Two-electron density-matrix bounds for BNC, (10e, 10o)

The model geometry is linear, with these bond lengths in Å: B–N 1.42; C–N 1.19. H is the Coulomb Hamiltonian of 10 electrons in the 10 natural orbitals of a ¹A₁ CASSCF/def2-SVP solution, with 4 inner orbitals (4 a₁) kept full. This finite model is defined by its integrals in double precision, and its lower bounds say nothing about the continuum.

Orbitals (C2v labels; main atomic weights):
1 (a₁): σ(C–N); C 2s 49%, N 2p 39%
2 (a₁): σ on C; C 2p 58%, C 2s 26%
3 (b₁), 4 (b₂): π(C–N); N 2p 66%, C 2p 28%
5 (a₁): σ on B; B 2s 73%, B 2p 26%
6 (b₁), 7 (b₂): π on B; B 2p 81%, C 2p 16%
8 (b₁), 9 (b₂): π*(C–N); C 2p 54%, N 2p 33%
10 (a₁): σ*(C–N); C 2p 36%, N 2s 24%, C 2s 20%

The determinant Φ with occupations |2222200000⟩ lies at −116.8001 hartree. E is H's lowest singlet eigenvalue, in millihartree (mEh) from there, and −E will be called the correlation energy. How closely does each positivity condition bound E, and what does it forbid?

Energy bounds are rounded outwards (lower ones down, upper ones up). The gaps and percentages that follow come from the printed numbers, and are rounded down where marked ≥.

⟨H⟩ is linear in the one- and two-electron density matrices (the moments), so its minimum under conditions that every state obeys is a lower bound, here certified in interval arithmetic. The minimizing moments are called the optimum. With annihilators a, occupations n = a†a and their total N, ⟨B†B⟩ ≥ 0 for any linear combination B of monomials aa (D), a†a† (Q) or a†a (G). For aaa (T1) or a†aa (T2), the three-electron terms cancel in ⟨B†B + BB†⟩ ≥ 0. The moments are spin-invariant, and obey the sum rules ⟨X(N − 10)⟩ = ⟨XS_z⟩ = 0 for X = 1 or a†a. So the 10 electrons form 15 singlet and 30 triplet pairs, as do the 10 holes. The 755 distinct moments fill blocks of these sizes.
operators | A₁ | A₂ | B₁ | B₂
D, Q, spin 0 | 22 | 9 | 12 | 12
D, Q, spin 1 | 12 | 9 | 12 | 12
G, spin 0 | 34 | 18 | 24 | 24
G, spin 1 | 34 | 18 | 24 | 24
T1, spin 1/2 | 92 | 72 | 83 | 83
T1, spin 3/2 | 28 | 36 | 28 | 28
T2, spin 1/2 | 280 | 216 | 252 | 252
T2, spin 3/2 | 120 | 108 | 111 | 111

H couples Φ by V = 84 mEh to a function with occupations |2222020000⟩ that lies Δ = 430 above it, so those two alone reach about Δ/2 − √(V² + Δ²/4) = −16. Full CI (4,984 ¹A₁ functions) gives a state Ψ with the leading weights |2222200000⟩ 0.873, |2222020000⟩ 0.029, |2222002000⟩ 0.029, |2211200110⟩ 0.011, |2202200200⟩ 0.0074, |2220200020⟩ 0.0074 and occupations 1.986, 1.981, 1.954, 1.954, 1.858, 0.075, 0.075, 0.050, 0.050, 0.017. Ψ proves E ≤ −147.676 and is numerically exact, so a lower bound's gap to that is its own slack. Among cheaper upper bounds, CISD (102 functions) gives −132.0, CISDT (528 functions) gives −135.3 and CISDTQ (1,715 functions) gives −146.77.

In the ladder, Pauli caps each spin orbital at one electron. An eigenvalue is the least value of a condition's mean square over B with coefficients of norm 1, and the last column has those below −10⁻⁵ of the next two conditions, at each optimum.
conditions | E ≥ | gap | gap over −E | seconds | eigenvalues
D | −6658 | 6510.324 | 4409% | 0.2 | Q −4.0, G −20
D+Pauli | −4746 | 4598.324 | 3114% | 0.3 | Q −1.0, G −7.8
DQ | −2276 | 2128.324 | 1441% | 0.4 | G −3.8, T1 −0.50
DG | −191.9 | 44.224 | 30% | 0.5 | Q −0.051, T1 −0.045
DQG | −178.3 | 30.624 | 21% | 0.6 | T1 −0.028, T2 −0.049
DQG+T1 | −158.76 | 11.084 | 7.5% | 1.2 | T2 −0.015
DQG+T2 | −148.849 | 1.173 | 0.79% | 9.4 | T1 −0.00023
DQG+T1+T2 | −148.823 | 1.147 | 0.78% | 11 | –

D alone lets orbital 5 [σ on B] hold 4.98 electrons, and Pauli closes 29% of the D gap.

The D+Pauli optimum violates Q, for example on orbital 1 [σ(C–N)]. For B = a†₁↑a†₁↓, B†B = (1−n₁↑)(1−n₁↓) = 1 − n₁↑ − n₁↓ + n₁↑n₁↓ has the mean 0.002 in Ψ, but −0.986 in that optimum. In all, Q closes 54% of the D+Pauli gap. Imposing this inequality alone gives E ≥ −4631, or 4.7% of the gain from Q.

The DQ optimum violates G, for example on orbitals 1 [σ(C–N)] and 5 [σ on B]. For B = a†₁↑a₅↓, B†B = (1−n₁↑)n₅↓ = n₅↓ − n₁↑n₅↓ has the mean 0.007 in Ψ, but −0.547 in that optimum. In all, G closes 99% of the DQ gap. Imposing this inequality alone gains next to nothing. All of G on these 2 orbitals gives E ≥ −2269, or 0.3% of the gain from G.

The DG optimum violates Q, for example on orbital 2 [σ on C]. For B = a†₂↑a†₂↓, B†B = (1−n₂↑)(1−n₂↓) = 1 − n₂↑ − n₂↓ + n₂↑n₂↓ has the mean 0.005 in Ψ, but −0.005 in that optimum. In all, Q closes 31% of the DG gap. Imposing this inequality alone gives E ≥ −191.7, or 1.5% of the gain from Q.

The DQG optimum violates T1, for example on orbitals 3 [π(C–N)], 6 [π on B] and 8 [π*(C–N)]. For B = a₈↑a₆↑a₃↑ (braces are anticommutators), {B†, B} = n₃↑n₆↑n₈↑ + (1−n₃↑)(1−n₆↑)(1−n₈↑) = 1 − n₃↑ − n₆↑ − n₈↑ + n₃↑n₆↑ + n₃↑n₈↑ + n₆↑n₈↑ has the mean 0.001 in Ψ, but −0.006 in that optimum. In all, T1 closes 64% of the DQG gap. Imposing this inequality alone gives E ≥ −178.1, or 1.0% of the gain from T1. All of T1 on these 3 orbitals gives E ≥ −177.9, or 2.0% of that gain.

The DQG optimum violates T2, for example on orbitals 3 [π(C–N)], 5 [σ on B] and 6 [π on B]. Take B₁ = a†₆↓a₅↓a₃↑ and B₂ = a†₅↑a₆↑a₃↑.
rounded mean of | Ψ | DQG
{B₁†, B₁} = n₃↑n₅↓(1−n₆↓) + (1−n₃↑)(1−n₅↓)n₆↓ = n₆↓ + n₃↑n₅↓ − n₃↑n₆↓ − n₅↓n₆↓ | 0.906 | 0.932
{B₂†, B₂} = n₃↑(1−n₅↑)n₆↑ + (1−n₃↑)n₅↑(1−n₆↑) | 0.050 | 0.022
{B₁†, B₂} = [n₃↑ + (1−n₃↑)]a†₅↑a†₅↓a₆↓a₆↑ = a†₅↑a†₅↓a₆↓a₆↑ | −0.168 | −0.175
In the last column the cross term's size exceeds the Cauchy–Schwarz limit √(0.932×0.022) = 0.143. For B = B₁ + 4B₂, ⟨B†B + BB†⟩ = 0.932 + 16×0.022 − 8×0.175 = −0.116, against 0.362 in Ψ. In all, T2 closes 96% of the DQG gap. Imposing this 2×2 block alone gives E ≥ −178.1, or 0.7% of the gain from T2. All of T2 on these 3 orbitals gives E ≥ −178.0, or 1.0% of that gain.

The DQG+T1 optimum violates T2, for example on orbitals 3 [π(C–N)], 6 [π on B] and 8 [π*(C–N)]. Take B₁ = a†₈↓a₆↑a₃↑, B₂ = a†₆↓a₆↑a₃↑ and B₃ = a†₆↓a₈↑a₃↑.
rounded mean of | Ψ | DQG+T1
{B₁†, B₁} = n₃↑n₆↑(1−n₈↓) + (1−n₃↑)(1−n₆↑)n₈↓ = n₈↓ + n₃↑n₆↑ − n₃↑n₈↓ − n₆↑n₈↓ | 0.0391 | 0.0314
{B₂†, B₂} = n₃↑n₆↑(1−n₆↓) + (1−n₃↑)(1−n₆↑)n₆↓ | 0.0041 | 0.0050
{B₃†, B₃} = n₃↑(1−n₆↓)n₈↑ + (1−n₃↑)n₆↓(1−n₈↑) | 0.0038 | 0.0033
{B₁†, B₂} = −[n₃↑n₆↑ − (1−n₃↑)(1−n₆↑)]a†₆↓a₈↓ = (1 − n₃↑ − n₆↑)a†₆↓a₈↓ | 0.0104 | 0.0082
{B₁†, B₃} = −[n₃↑ + (1−n₃↑)]a†₆↑a†₆↓a₈↓a₈↑ = −a†₆↑a†₆↓a₈↓a₈↑ | −0.0051 | −0.0061
{B₂†, B₃} = [n₃↑(1−n₆↓) − (1−n₃↑)n₆↓]a†₆↑a₈↑ = (n₃↑ − n₆↓)a†₆↑a₈↑ | 0.0002 | 0.0023
For B = B₁ − 2B₂ + 2B₃, the last column gives ⟨B†B + BB†⟩ = 0.0314 + 4×0.0050 + 4×0.0033 − 4×0.0082 − 4×0.0061 − 8×0.0023 = −0.0110, against 0.0071 in Ψ. In all, T2 closes 90% of the DQG+T1 gap. Imposing this 3×3 block alone gives E ≥ −158.74, or 0.2% of the gain from T2. All of T2 on these 3 orbitals gives E ≥ −158.72, or 0.4% of that gain.

The optima's moments, here and above, are uncertified. In this selection, n with no arrow counts both spins, and S is an orbital's spin.
rounded mean of | Ψ | DQG+T1+T2 | DQG+T1 | DQG | DQ
n₁ | 1.986 | 1.985 | 1.983 | 1.976 | 1.000
n₂ | 1.981 | 1.980 | 1.974 | 1.960 | 1.000
n₃, n₄ | 1.954 | 1.952 | 1.947 | 1.936 | 1.000
n₅ | 1.858 | 1.856 | 1.845 | 1.841 | 1.000
n₆, n₇ | 0.075 | 0.077 | 0.086 | 0.103 | 1.000
n₈, n₉ | 0.050 | 0.051 | 0.056 | 0.062 | 1.000
n₁₀ | 0.017 | 0.018 | 0.019 | 0.021 | 1.000
a†₆↑a†₆↓a₅↓a₅↑ | −0.168 | −0.169 | −0.166 | −0.175 | 0.015
a†₈↑a†₈↓a₃↓a₃↑ | −0.090 | −0.091 | −0.101 | −0.113 | 0.060
a†₈↑a†₈↓a₂↓a₂↑ | −0.033 | −0.033 | −0.037 | −0.063 | −0.024
S₃·S₈ | −0.012 | −0.012 | −0.013 | −0.010 | 0.473
S₆·S₈ | −0.006 | −0.006 | −0.005 | −0.003 | 0.170

So −148.823 ≤ E ≤ −147.676. CISD provably holds at least 132.0/178.3 ≥ 74.0% of the correlation energy by DQG, and 132.0/148.823 ≥ 88.6% by DQG+T1+T2.